Lowest level of a decomino with repulsive walls

· · A B ·
C D E F G
H I J · ·

In the union of these 10 unit squares, a particle has the energy ∫|∇ψ|² + ∮αψ², so that ∂ψ/∂n + αψ = 0 on the boundary. Here α = 1 on every wall. Bound the lowest eigenvalue λ, in the continuum. Then bound the probabilities of some well-occupied squares.

Bounds, including those on probabilities, are rounded outwards (lower ones down, upper ones up). Gaps and the probabilities' ranges come from the printed bounds.

A constant ψ gives λ ≤ (1×16)/10 = 8/5. Along a straight run of squares, the energy per unit probability is at least the lowest level of an interval with the same length and end coefficients.

direction | runs | length | α at the ends | level ≥
along x | AB | 2 | 1, 1 | 0.740
along x | CDEFG | 5 | 1, 1 | 0.208
along x | HIJ | 3 | 1, 1 | 0.434
along y | AEJ | 3 | 1, 1 | 0.434
along y | BF, CH, DI | 2 | 1, 1 | 0.740
along y | G | 1 | 1, 1 | 1.707

No square's two runs are cheaper than E's, so slicing gives λ ≥ 0.642.

From above, try a piecewise bilinear ψ with these corner values:

 ·  ·  6  9  6  ·
 6 12 14 16  9  3
10 18 20 13  7  3
 6 12 12  7  ·  ·

Summed over A to J, ∫|∇ψ|² = (376 + 316 + 448 + 240 + 132 + 292 + 160 + 448 + 304 + 514)/6 = 1615/3 and ∫ψ² = (4744 + 3754 + 4984 + 9336 + 8976 + 4702 + 1168 + 4984 + 8800 + 6340)/36 = 14447/9. The integral of ψ² is 1261 where α = 1. So λ ≤ 16194/14447 ≤ 1.121.

Hersch's method gives each shared edge its own number p, and adds p∫ψ² over that edge to the energy on one side and −p∫ψ² on the other, which changes nothing in total. Each square then separates into intervals with these Robin coefficients at their ends (α at walls), and λ is at least the lowest square's level. The table gives each interval's two coefficients and its ground state, with rounded constants and coordinates measured within the square, and adds up the exact levels, each rounded down.

square | x ends: ground state | y ends: ground state | level ≥
A | (1, 0.16): cos(0.966x − 0.80) | (−0.437, 1): sin(0.326(1−y) + 0.31) | 0.934 + 0.105 = 1.039
B | (−0.16, 1): cos(0.726x + 0.22) | (−0.169, 1): cos(0.717y + 0.23) | 0.526 + 0.514 = 1.040
C | (1, −0.32): sin(0.541x + 0.50) | (0.006, 1): cos(0.865y − 0.0069) | 0.292 + 0.747 = 1.039
D | (0.32, −0.06): cos(0.470x − 0.60) | (0.064, 1): cos(0.906y − 0.071) | 0.221 + 0.819 = 1.040
E | (0.06, 0.399): cos(0.646x − 0.093) | (0.23, 0.437): cos(0.789y − 0.28) | 0.417 + 0.622 = 1.039
F | (−0.399, 0.849): sin(0.311(1−x) + 0.35) | (1, 0.169): cos(0.972y − 0.80) | 0.096 + 0.944 = 1.040
G | (−0.849, 1): sinh(0.816(1−x) + 1.1) | (1, 1): cos(1.31y − 0.65) | −0.666 + 1.707 = 1.041
H | (1, −0.31): sin(0.555x + 0.51) | (1, −0.006): cos(0.856y − 0.86) | 0.307 + 0.732 = 1.039
I | (0.31, 0.097): cos(0.619x − 0.46) | (1, −0.064): cos(0.811y − 0.89) | 0.383 + 0.657 = 1.040
J | (−0.097, 1): cos(0.783x + 0.12) | (1, −0.23): sin(0.654y + 0.58) | 0.613 + 0.427 = 1.040

Hence λ ≥ 1.039, set by A, C, E and H. Subdividing tightens this. Each row below uses the optimal p on its grid for the lower bound, and Rayleigh–Ritz with piecewise biquadratic functions for the upper one. Graded parts grow as 1:3:5:… from both ends.

parts per side | numbers p | functions | lower | upper | gap/upper | time
1 | 12 | 57 | 1.040 | 1.052 | 1.1% | 9 ms
2 equal | 64 | 193 | 1.0475 | 1.0511 | 0.34% | 20 ms
4 graded | 288 | 705 | 1.0497 | 1.0509 | 0.11% | 40 ms
8 graded | 1216 | 2689 | 1.05051 | 1.05083 | 0.030% | 0.1 s
16 graded | 4992 | 10497 | 1.050741 | 1.050820 | 0.0075% | 0.7 s

Add a potential ±v where the ground state has probability P. As a trial state it gives λ(±v) ≤ λ ± vP, so with λ ≤ 1.050820, Hersch's lower bounds on λ(+v) and λ(−v) confine P.

place | v | λ(+v) ≥ | λ(−v) ≥ | proved range of P | best trial state
E | 0.05 | 1.058955 | 1.042284 | 16.2% to 17.1% | 16.7%
D | 0.05 | 1.058555 | 1.042669 | 15.4% to 16.4% | 15.9%
I | 0.05 | 1.057880 | 1.043323 | 14.1% to 15.0% | 14.6%
J | 0.05 | 1.056319 | 1.044922 | 10.9% to 11.8% | 11.4%